Anisotropic Rabi model with a Stark term: lowest level of a sector

A doublet (σz = ±1, σ₊ = σ₋† = |↑⟩⟨↓|) couples to an untruncated oscillator a. In units of a's quantum,
H = a†a + 0.5σz − 0.5σz a†a + (aσ₊ + a†σ₋) + 0.2(a†σ₊ + aσ₋).
Enclose the lowest energy E among the states that H connects to |0,↓⟩ (no quanta).

Bounds are rounded outwards (lower ones down, upper ones up). Gaps, misses and percentage errors come from the printed numbers.

aσ₊ annihilates |0,↓⟩, and a†σ₊ and a†σ₋ alternately generate |0,↓⟩, |1,↑⟩, |2,↓⟩, |3,↑⟩, |4,↓⟩, …. In this chain d(n) = ⟨n|H|n⟩ and β(n) = ⟨n−1|H|n⟩², counting sites from 0.
|2j,↓⟩: d(2j) = 2j − 0.5 + 0.5(2j) = 3j − 0.5, β(2j) = 2j.
|2j+1,↑⟩: d(2j+1) = (2j+1) + 0.5 − 0.5(2j+1) = j + 1, β(2j+1) = 0.04(2j+1).
Thus d = −0.5, 1, 2.5, 2, 5.5, 3, 8.5, 4, … and β = 0, 0.04, 2, 0.12, 4, 0.2, 6, 0.28, ….

For any weight q > 0, a link can lower the energy by at most qψ(n)² + (β/q)ψ(n−1)², by a completed square. So H ≥ diag R, with R(n) = d(n) − q(n) − β(n+1)/q(n+1) and q(0) = 0. The weights q(2j) = 2j and q(2j+1) = 0.5(2j+1) give
R(2j) = 3j − 0.5 − 2j − 0.08 = j − 0.58,
R(2j+1) = j + 1 − 0.5(2j+1) − 1 = −0.5.
So R = −0.58, −0.5, 0.42, −0.5, 1.42, … and E ≥ R(0) = −0.58.

Now keep sites 0 to 3 exact. For the tail, q(2j) = 1.25(2j) and q(2j+1) = 0.4(2j+1) give
R(2j) = 3j − 0.5 − 1.25(2j) − 0.1 = 0.5j − 0.6,
R(2j+1) = j + 1 − 0.4(2j+1) − 0.8 = 0.2j − 0.2.
Beyond site 3, R(n) ≥ R(5) = 0.2 ≥ x = −0.5459, so there the pivots of H − x, eliminated inwards by p(n) = d(n) − x − β(n+1)/p(n+1), are at least q(n). From q(4) = 5, rounding down:
p(3): 2.5459 − 4/5 → 1.7459
p(2): 3.0459 − 0.12/1.7459 → 2.9771
p(1): 1.5459 − 2/2.9771 → 0.8741
p(0): 0.0459 − 0.04/0.8741 → 0.0001
All are positive, so E ≥ −0.5459. The state ψ = (100, −23, 11, −1) has Σψ² = 10651 and Σdψ² = −5000 + 529 + 302.5 + 2 = −4166.5, and the links subtract 2(2300√0.04 + 253√2 + 11√0.12) ≥ 1643.2, so ⟨H⟩ ≤ (−4166.5 − 1643.2)/10651 ≤ −0.5454.

The coupling lowers the level by S = d(0) − E ≈ 0.0457. Each row is a separate certificate, whose pivots keep more digits than the worked ones.
last site kept | lower (pivots) | upper (chain cut there) | gap/S | time
1 | −0.554 | −0.526 | 0.61 | 3 ms
2 | −0.5462 | −0.5450 | 0.026 | 3 ms
3 | −0.54577 | −0.54553 | 0.0053 | 2 ms
4 | −0.5457171 | −0.5457128 | 9.4e-5 | 3 ms
5 | −0.54571591 | −0.54571521 | 1.5e-5 | 2 ms
6 | −0.5457157657 | −0.5457157580 | 1.7e-7 | 4 ms

The bound −0.58 misses by 75% of S, of which 44% is ⟨R⟩ − R(0) and 56% the dropped squares. Uncertified, ⟨a†a⟩ ≈ 0.0725 and ⟨σz⟩ ≈ −0.901.

Second-order perturbation theory about site 0 gives −0.5 − 0.04/1.5 ≈ −0.5267, which is too high by 42% of S. Fourth order adds (0.04/1.5²)(0.04/1.5 − 2/3) ≈ −0.0114, and the sum, −0.5381, is too high by 17% of S. Without the odd links (rotating-wave approximation) the lowest level is the unpaired |0,↓⟩, at −0.5, which is too high by 100% of S.

With the couplings scaled by λ, new round weights, and the miss and S taken from each row's upper bound:
λ | bound from the least R | E | its miss/S
0.25 | −0.50500 | [−0.50172, −0.50171] | 192%
0.5 | −0.52000 | [−0.50746, −0.50745] | 168%
1.5 | −0.8000 | [−0.7823, −0.7822] | 6.3%
2 | −2.300 | [−1.461, −1.460] | 88%
3 | −5.08 | [−3.40, −3.39] | 58%